A strict-correlation bound on the ground state of five electrons hopping on 9 sites of a square lattice

A finite lattice model has five spin-polarized electrons, at most one per site. The sites are A (0,0), B (1,0), C (0,1), D (1,1), E (2,1), F (0,2), G (2,2), H (1,3), J (2,3):

  A B
  C D E
  F   G
    H J

The Coulomb pair energy 36/r is rounded to w = 36, 25, 18, 16, 13, 12, 11, 10 at squared distances r² = 1, 2, 4, 5, 8, 9, 10, 13. An attraction −w to G (−50 on the site itself) gives the rounded site energies v = A −13, B −16, C −16, D −25, E −36, F −18, G −50, H −25, J −36. With n_i counting the particles on site i, the Hamiltonian is Ĥ = T + Σ v_i n_i + W, where W is the total repulsion and T hops with amplitude −t = −5 along the bonds AB, AC, BD, CD, CF, DE, EG, GJ, HJ. E₀ is its lowest eigenvalue.

Bounds are rounded outwards (lower ones down, upper ones up). Gaps come from the printed numbers.

The pair energies are
   B  C  D  E  F  G  H  J
A 36 36 25 16 18 13 11 10
B    25 36 25 16 16 12 11
C       36 18 36 16 16 13
D          36 25 25 18 16
E             16 36 16 18
F                18 25 16
G                   25 36
H                      36

Upper bounds. Without hopping, the best configuration (list of occupied sites) is AEFGJ, with repulsion 16 + 18 + 13 + 10 + 16 + 36 + 18 + 18 + 16 + 36 = 197 and site energy −153, so E₀ ≤ 44. A trial vector from diagonalizing 126 states gives E₀ ≤ 34.60, with ⟨n⟩ = A 0.76, B 0.22, C 0.13, D 0.08, E 0.92, F 0.89, G 0.95, H 0.30, J 0.75. Gaps are relative to the 9.40 that hopping gains.

Lower bounds. For any potential u, Ĥ = (T + Σ (v_i + u_i) n_i) + (W − Σ u_i n_i). The first part describes free fermions, and is at least the sum of its lowest filled levels, which are rounded down here. The second is classical, and is at least its minimum over the 126 configurations.
1. Take u = 0. The filled levels sum to −53.10 − 38.15 − 35.41 − 28.07 − 22.94 = −177.67. The classical minimum is 182, at ABEFJ (tied with AEFHJ). So E₀ ≥ 4.33 (gap 322%).
2. Take u = −v, which leaves bare hopping. The filled levels sum to −11.45 − 8.10 − 4.38 − 3.10 + 0.00 = −27.03. The classical minimum is 197 − 153 = 44, at AEFGJ. So E₀ ≥ 16.97 (gap 188%).
3. Take the mean field of the trial occupations, Σ_{j≠i} w_ij ⟨n_j⟩, rounded and shifted: u = (0, 30, 46, 60, 22, 7, 33, 34, 21). The filled levels sum to −23.22 − 15.31 − 14.58 − 11.49 − 9.06 = −73.66. The classical minimum is 225 − 203 = 22, at BCDGH. So E₀ ≥ −51.66 (gap 918%).
4. Maximize over u, which is Kohn–Sham theory with the strictly correlated functional, and round: u = (0, 8, 14, 26, 21, 11, 34, 16, 19). The filled levels sum to −23.96 − 18.90 − 17.42 − 10.91 − 9.74 = −80.93. The classical minimum is 202 − 90 = 112, at ADFGJ (tied with AEFGH, AEFGJ, BCEGH and BCEHJ). So E₀ ≥ 31.07 (gap 38%).

Before u is rounded, mixtures of the free ground states and of the classical minima share one density, A 0.67, B 0.33, C 0.33, D 0.14, E 0.86, F 0.67, G 0.89, H 0.36, J 0.75 (uncertified). The determinant of the filled levels is itself a trial state, with energy at most 37.4. The gap of 3.53 has two sources: the trial vector lies 1.39 above step 4's sum of levels and 2.14 above its classical minimum. Eight of the vector's likeliest configurations are
configuration | repulsion W | Σu | W − Σu above its minimum | probability
AEFGJ | 197 | 85 | 0 | 0.445
AEFGH | 194 | 82 | 0 | 0.151
BEFGJ | 208 | 93 | 3 | 0.111
ADFGJ | 202 | 90 | 0 | 0.044
BEFGH | 205 | 90 | 3 | 0.040
ACEGJ | 212 | 88 | 12 | 0.038
AEFHJ | 182 | 67 | 3 | 0.028
ACEGH | 203 | 85 | 6 | 0.021

Changing the hopping, with u optimized anew and each gap relative to that hopping's gain:
t | E₀ ≥, with u = 0 | E₀ ≥, best u | E₀ ≤ | gap
1 | 9.7 | 43.362 | 43.588 | 55%
2 | 9.0 | 41.52 | 42.37 | 52%
5 | 4.3 | 31.07 | 34.60 | 38%
8 | −5.1 | 17.30 | 22.84 | 26%
20 | −62.8 | −43.90 | −34.98 | 11%
80 | −382.8 | −363.51 | −353.25 | 2.6%